8 + 12 unequal charges on the sphere S³ with the Yukawa repulsion exp(−2r)/r

20 classical particles lie on the unit sphere in ℝ⁴: 8 of kind A with charge q = 1 and 12 of kind B with charge q = 2. A pair at chord distance r has the energy qq′ times exp(−2r)/r. Enclose the lowest total energy E₀.

Bounds are rounded outwards (lower ones down, upper ones up). Unless stated otherwise, gaps come from the printed bounds, and shares of the gap are rounded so that they add up.

Write exp(−2r)/r as f(t), with t = x·y = 1 − r²/2. The zonal polynomials of S³ are P₁ = t, P₂ = (4t² − 1)/3, P₃ = 2t³ − t, P₄ = (16t⁴ − 12t² + 1)/5, … By the addition theorem, Σ_ij z_i z_j P_k(t_ij) ≥ 0 for any weights z.

First take z = q. Then any h = Σ c_k P_k ≤ f with c₁, c₂, … ≥ 0 gives E₀ ≥ [1024c₀ − 56h(1)]/2, as Σq = 32 and Σq² = 56. That is the Delsarte–Yudin problem for M = 128/7 ≈ 18.286 equal particles. If their low multipoles vanished, a particle's partners would have Σ t^j = M⟨t^j⟩ − 1, with the uniform average ⟨t^j⟩, that is −1, 3.5714, −1, 1.2857, −1, … The best h of degree m touches f at the nodes t of their Gauss or Radau rule, with weights w, and proves 28 Σ w f. The table uses the unrounded t and w.
m | t (w) | f(t) | lower bound
1 | −0.058 (17.29) | 0.03749 | 18.1
2 | −1 (3.22), 3/19 (14.06) | 0.009158, 0.05749 | 23.46
3 | −0.567 (7.6), 0.341 (9.69) | 0.01638, 0.08774 | 27.28
4 | −1 (0.82), −0.437 (7.9), 0.381 (8.57) | 0.009158, 0.01987, 0.09720 | 27.927

A single h touches f at the same t for all pairs, whatever their charges. Instead give pairs of the kinds a and b their own h_ab = c_ab + Σ G_k[a, b] P_k ≤ f. If the matrices G_k are positive semidefinite, each multipole term T_k = ½ Σ_ij q_i q_j G_k[a_i, a_j] P_k(t_ij) is nonnegative, and E is a constant plus Σ_pairs qq′(f − h_ab) + Σ T_k. A certificate of degree 4, checked in interval arithmetic, is
h_AA = 0.085117 + 0.17782 P₁ + 0.17298 P₂ + 0.11891 P₃ + 0.04779 P₄
h_AB = 0.081797 + 0.15987 P₁ + 0.14507 P₂ + 0.08641 P₃ + 0.02857 P₄
h_BB = 0.077513 + 0.14374 P₁ + 0.12167 P₂ + 0.06337 P₃ + 0.01708 P₄
The G_k pass an exact positivity test, with determinants 1.4×10⁻⁶, 1.2×10⁻⁶, 6.9×10⁻⁵, 8.3×10⁻⁹. The constant is qq′c_ab for each pair, less ½q² Σ_k G_k[a, a] for each particle:
E₀ ≥ 28 × 0.085117 + 192 × 0.081797 + 264 × 0.077513 − 4 × 0.5175 − 24 × 0.34586 = 28.181092.

Semidefinite programs give the best certificates. The middle columns are the dual optimum's nearest shell with at least 0.05 partners, as t (partners), and are uncertified.
degree | A around A | A around B | B around B | lower bound | seconds
1 | −0.01 (7) | −0.042 (8) | −0.074 (11) | 18.1 | 0.05
2 | 0.232 (6.34) | 0.183 (6.21) | 0.131 (9.16) | 23.51 | 0.07
4 | 0.544 (3.05) | 0.434 (3.62) | 0.321 (6) | 28.183 | 0.1
5 | 0.544 (3.08) | 0.44 (3.47) | 0.323 (6.06) | 28.223 | 0.1
9 | 0.537 (2.96) | 0.44 (3.56) | 0.327 (5.91) | 28.235 | 0.3
16 | 0.537 (2.96) | 0.44 (3.56) | 0.327 (5.91) | 28.235 | 0.5

The best of 800 numerical descents has its nearest pairs in these ranges (up to four in a row).
pairs | t (partners) | energy of all such pairs
A around A | 0.6 (2), 0.32 (2), −0.37 (3) | 2.3942
A around B | 0.46 to 0.45 (2.67), 0.35 (0.67), −0.15 (0.67), −0.32 (1.33) | 11.4942
B around B | 0.36 to 0.33 (5.67), −0.28 to −0.35 (2.33), −0.57 to −0.58 (2.67), −0.78 (0.17) | 14.5174
So 28.235 ≤ E₀ ≤ 28.406. Relative to the upper bound, the gap is 1.7% with a single h of degree 4, and with matrices 36% at degree 1, 17% at 2, 0.79% at 4, 0.64% at 5, 0.60% at 9 and 0.60% at 16.

From unrounded values, the last gap comes from T₄ (20%), f − h on AB pairs (17%), T₅ (16%), f − h on AA pairs (15%) and other terms, each no larger (32% in all). In the degree-16 certificate, the top eigenvectors of G₁, G₂, …, times the charges, weight a B 1.76, 1.61, 1.37, 1.02, 0.43, −0.6 times as much as an A, against the charge ratio 2.